Counting the levels of NBe¹⁰⁺ under −2 at R = 2

An electron in ℝ³ has H = −½Δ − 7/r_A − 4/r_B in atomic units, with A and B fixed 2 apart. How many states, not counting spin, lie below E = −2?

Intervals for energies are rounded outwards (lower ends down, upper ends up). The percentage comes from the printed numbers.

The united atom, of charge 11, has n < 11/2 there, or 1 + 4 + 9 + 16 + 25 = 55 states. The classical phase space holds 50.3. None of this is a proof.

With ξ = (r_A+r_B)/2, η = (r_B−r_A)/2 and axial angular momentum ±m, 2r_Ar_B(H + 2) splits into
X = −∂(ξ²−1)∂ + m²/(ξ²−1) + 4(ξ²−1) − 22ξ and Y = −∂(1−η²)∂ + m²/(1−η²) + 4(1−η²) − 6η.
Its positive prefactor keeps the number of negative directions, so each pair of eigenvalues with αᵢ + βⱼ < 0 is one level under −2, whose united-atom name has l = j+m and n = i+l+1. On Laguerre and Legendre series X and Y are diagonal plus squares. Dropping all squares gives αᵢ ≥ 4(2i+m+1) − m²/4 − 46.75 and βⱼ ≥ l(l+1) − 6. Keeping the squares among the first N and L coefficients raises these floors, and setting the other coefficients to zero gives ceilings. That brackets the number of levels at each m:
N | L | m=0 | m=1 | m=2 | m=3 | m=4 | m≥5 | states | time
0 | 0 | 0–32 | 0–23 | 0–14 | 0–9 | 0–4 | 0–1 | 0–134 | 1 ms
2 | 3 | 6–27 | 6–18 | 4–11 | 2–5 | 1 | 0 | 32–97 | 8 ms
3 | 5 | 12–23 | 8–14 | 5–6 | 3 | 1 | 0 | 46–71 | 10 ms
4 | 7 | 13–18 | 9–10 | 5 | 3 | 1 | 0 | 49–56 | 10 ms
5 | 9 | 14–15 | 9 | 5 | 3 | 1 | 0 | 50–51 | 10 ms
6 | 12 | 14 | 9 | 5 | 3 | 1 | 0 | 50 | 20 ms

Here are the eigenvalues, each certified to a unit in its last place, and the last β with which each α has a negative sum. All of them grow with m, so the first empty m ends the list.
m = 0: α = −29.32, −21.99, −14.78, −4.67, 7.86, …; β = −1.54, 5.39, 8.68, 14.36, 22.22, 32.15, …. −29.32 pairs up to 22.22 (1sσ to 5gσ); −21.99 pairs up to 14.36 (2sσ to 5fσ); −14.78 pairs up to 14.36 (3sσ to 6fσ); −4.67 pairs up to −1.54 (4sσ).
m = 1: α = −29.0, −20.2, −10.7, 0.8, …; β = 3.1, 8.9, 14.5, 22.3, 32.2, …. −29.0 pairs up to 22.3 (2pπ to 5gπ); −20.2 pairs up to 14.5 (3pπ to 5fπ); −10.7 pairs up to 8.9 (4pπ, 5dπ).
m = 2: α = −28.1, −17.9, −6.8, …; β = 8.4, 14.8, 22.5, 32.4, …. −28.1 pairs up to 22.5 (3dδ to 5gδ); −17.9 pairs up to 14.8 (4dδ, 5fδ).
m = 3: α = −27.0, −15.5, −3.0, …; β = 15.0, 22.8, 32.6, …. −27.0 pairs up to 22.8 (4fφ, 5gφ); −15.5 pairs up to 15.0 (5fφ).
m = 4: α = −25.5, −12.9, …; β = 23.3, 33.0, …. −25.5 pairs up to 23.3 (5gγ).
m = 5: α = −23.9, …; β = 33.4, …. No sum is negative.
That makes exactly 14 + 2×(9 + 5 + 3 + 1) = 50 states.

Compared with the united atom, 6fσ has sunk below −2 while 5sσ, 5pσ, 5pπ and 5dδ have risen above −2. The last level in is 5fφ, in [−2.034, −2.033], and the first out is 6gσ, in [−1.975, −1.974]. Phase space was 0.60% too high.

At R = 4, X's last terms become 16(ξ²−1) − 44ξ, and Y's 16(1−η²) − 12η.
m = 0: α = −42.73, −32.80, −18.15, −0.03, 20.95, …; β = −3.52, 11.41, 16.71, 21.71, 29.06, 38.73, 50.53, …. −42.73 pairs up to 38.73 (1sσ to 6hσ); −32.80 pairs up to 29.06 (2sσ to 6gσ); −18.15 pairs up to 16.71 (3sσ to 5dσ); −0.03 pairs up to −3.52 (4sσ).
m = 1: α = −39.7, −26.6, −10.0, 9.7, …; β = 5.0, 17.4, 22.2, 29.4, 38.9, 50.7, …. −39.7 pairs up to 38.9 (2pπ to 6hπ); −26.6 pairs up to 22.2 (3pπ to 5fπ); −10.0 pairs up to 5.0 (4pπ).
m = 2: α = −35.9, −20.5, −2.0, …; β = 13.7, 23.7, 30.2, 39.6, …. −35.9 pairs up to 30.2 (3dδ to 5gδ); −20.5 pairs up to 13.7 (4dδ).
m = 3: α = −31.67, −14.22, …; β = 22.71, 31.77, …. −31.67 pairs up to 22.71 (4fφ).
m = 4: α = −27.1, …; β = 32.4, …. No sum is negative.
That makes exactly 15 + 2×(9 + 4 + 1) = 43 states. From R = 2, the list gains 6hπ, 6hσ and 6gσ but loses 5gγ, 5gφ, 5fφ, 5fδ, 5dπ and 6fσ.

At R = 8, X's last terms become 64(ξ²−1) − 88ξ, and Y's 64(1−η²) − 24η.
m = 0: α = −77.3, −52.4, −22.5, 11.2, …; β = −7.5, 23.5, 37.2, 49.6, 60.0, 68.4, 78.3, …. −77.3 pairs up to 68.4 (1sσ to 6hσ); −52.4 pairs up to 49.6 (2sσ to 5fσ); −22.5 pairs up to −7.5 (3sσ).
m = 1: α = −66.2, −38.5, −6.6, …; β = 9.0, 37.8, 50.2, 60.6, 69.0, …. −66.2 pairs up to 60.6 (2pπ to 5gπ); −38.5 pairs up to 37.8 (3pπ, 4dπ).
m = 2: α = −54.6, −24.6, …; β = 25.6, 51.9, 62.6, …. −54.6 pairs up to 51.9 (3dδ, 4fδ).
m = 3: α = −42.9, −10.6, …; β = 42.2, 65.8, …. −42.9 pairs up to 42.2 (4fφ).
m = 4: α = −30.8, …; β = 58.9, …. No sum is negative.
That makes exactly 11 + 2×(6 + 2 + 1) = 29 states. From R = 2, the list gains 6hσ but loses 13 levels.